The best order of 7 unequal inverse-square repellers on a ring

7 classical particles move on a circle of radius 1: 5 of kind A (charge q = 1) and 2 of kind B (charge q = 9). A pair at chord distance r adds qq′/r². Find the order in the ground state, and enclose its energy E₀.

Bounds, including the cost of other orders, are rounded outwards (lower ones down, upper ones up), and the closest rival's energy down and its slack up. Percentages come from the printed bounds.

Clusters first. Each pair is best off diametrically opposite, which gives AA 10 × 0.25, AB 10 × 2.25, BB 1 × 20.25. So E₀ ≥ 45.25. The sum of a triple's three such pair energies has the minimum (certified as below) AAA 1.000 (×10), AAB 5.693 (×20), ABB 28.540 (×5). Each pair lies in 5 triples, and dividing the total by 5 gives E₀ ≥ 53.31. The 35 clusters of 4, divided by 10, give 60.90. The 21 clusters of 5, divided by 10, give 68.89.

In a fixed cyclic order a pair's angle θ stays between 0 and 2π, and with r = 2 sin(θ/2) its energy has a second derivative of at least (1/8)qq′. Under shifts δ with Σqδ = 0, the pairs' Taylor terms ½ × (1/8)qq′(δ − δ′)² add up to (23/16)Σqδ², as Σq = 23. So trial angles with net torques G (per radian) bound their whole order by E ≥ E_trial − Σ (4/23)G²/q. Take AAABAAB at 0, 33, 66.1, 130.1, 195.6, 230.4, 296 degrees. For each later particle, a row gives the distance, the pair energy and the torque on that particle, each calculated from the angles.
A₁ | 0.568, 3.09925, 10.463 | 1.091, 0.84054, 1.292 | 1.813, 2.73702, 1.273 | 1.981, 0.25469, −0.035 | 1.81, 0.30536, −0.144 | 1.06, 8.01241, −12.823
A₂ | 0.57, 3.08107, 10.368 | 1.499, 4.00498, 3.537 | 1.977, 0.25585, 0.039 | 1.977, 0.25585, −0.039 | 1.498, 4.01116, −3.549
A₃ | 1.06, 8.01241, 12.823 | 1.809, 0.30561, 0.144 | 1.981, 0.25475, 0.035 | 1.813, 2.73702, −1.273
B₄ | 1.082, 7.68828, 11.953 | 1.535, 3.81743, 3.186 | 1.985, 20.55971, 2.543
A₅ | 0.598, 2.79563, 8.921 | 1.537, 3.81188, 3.176
A₆ | 1.083, 7.66746, 11.898
particle | G | slack
A₁ | −0.026 | 0.000118
A₂ | 0.107 | 0.00199
A₃ | −0.069 | 0.000828
B₄ | −0.049 | 4.64×10⁻⁵
A₅ | 0.004 | 2.78×10⁻⁶
A₆ | 0.061 | 0.000647
B₇ | −0.028 | 1.51×10⁻⁵
The rows' pair energies sum to 15.24927 + 11.60891 + 11.30979 + 32.06542 + 6.60751 + 7.66746. The minimum for AAABAAB is therefore in [84.5047, 84.5084].

trial for AAABAAB | lower | upper | gap/E₀
equal spacing | −200 | 95 | 349%
equilibrium rounded to 5° | 75.6 | 84.7 | 11%
equilibrium rounded to 1° | 84.19 | 84.52 | 0.39%
equilibrium rounded to 0.1° | 84.5047 | 84.5084 | 0.0044%
Measured from the final upper bound, the cluster bounds leave 46%, 37%, 28% and 18%.

The closest rival, AAAABAB, taken at 0, 32.2, 63.6, 95.8, 158.8, 227.9, 297, has the torques 0.021, 0.049, −0.049, −0.021, 0.05, 0, −0.05, so it can't go below its energy less its slack, 85.503 − 0.002 = 85.501. Certifying all 3 orders (up to rotation and reflection) at their equilibria, in interval arithmetic, took under 0.01 s.
rank | order | spacings, each to the nearest degree | E, at least
1 | AAABAAB | 33, 33, 64, 66, 35, 66, 64 | 84.5082
2 | AAAABAB | 32, 31, 32, 63, 69, 69, 63 | 85.503
3 | AAAAABB | 32, 30, 30, 32, 62, 112, 62 | 88.07
The first equilibrium's energy is at most 84.5083. So 84.5082 ≤ E₀ ≤ 84.5083, and the ground state is AAABAAB. Any inequivalent order costs at least 0.99 more, about 1.2% of E₀.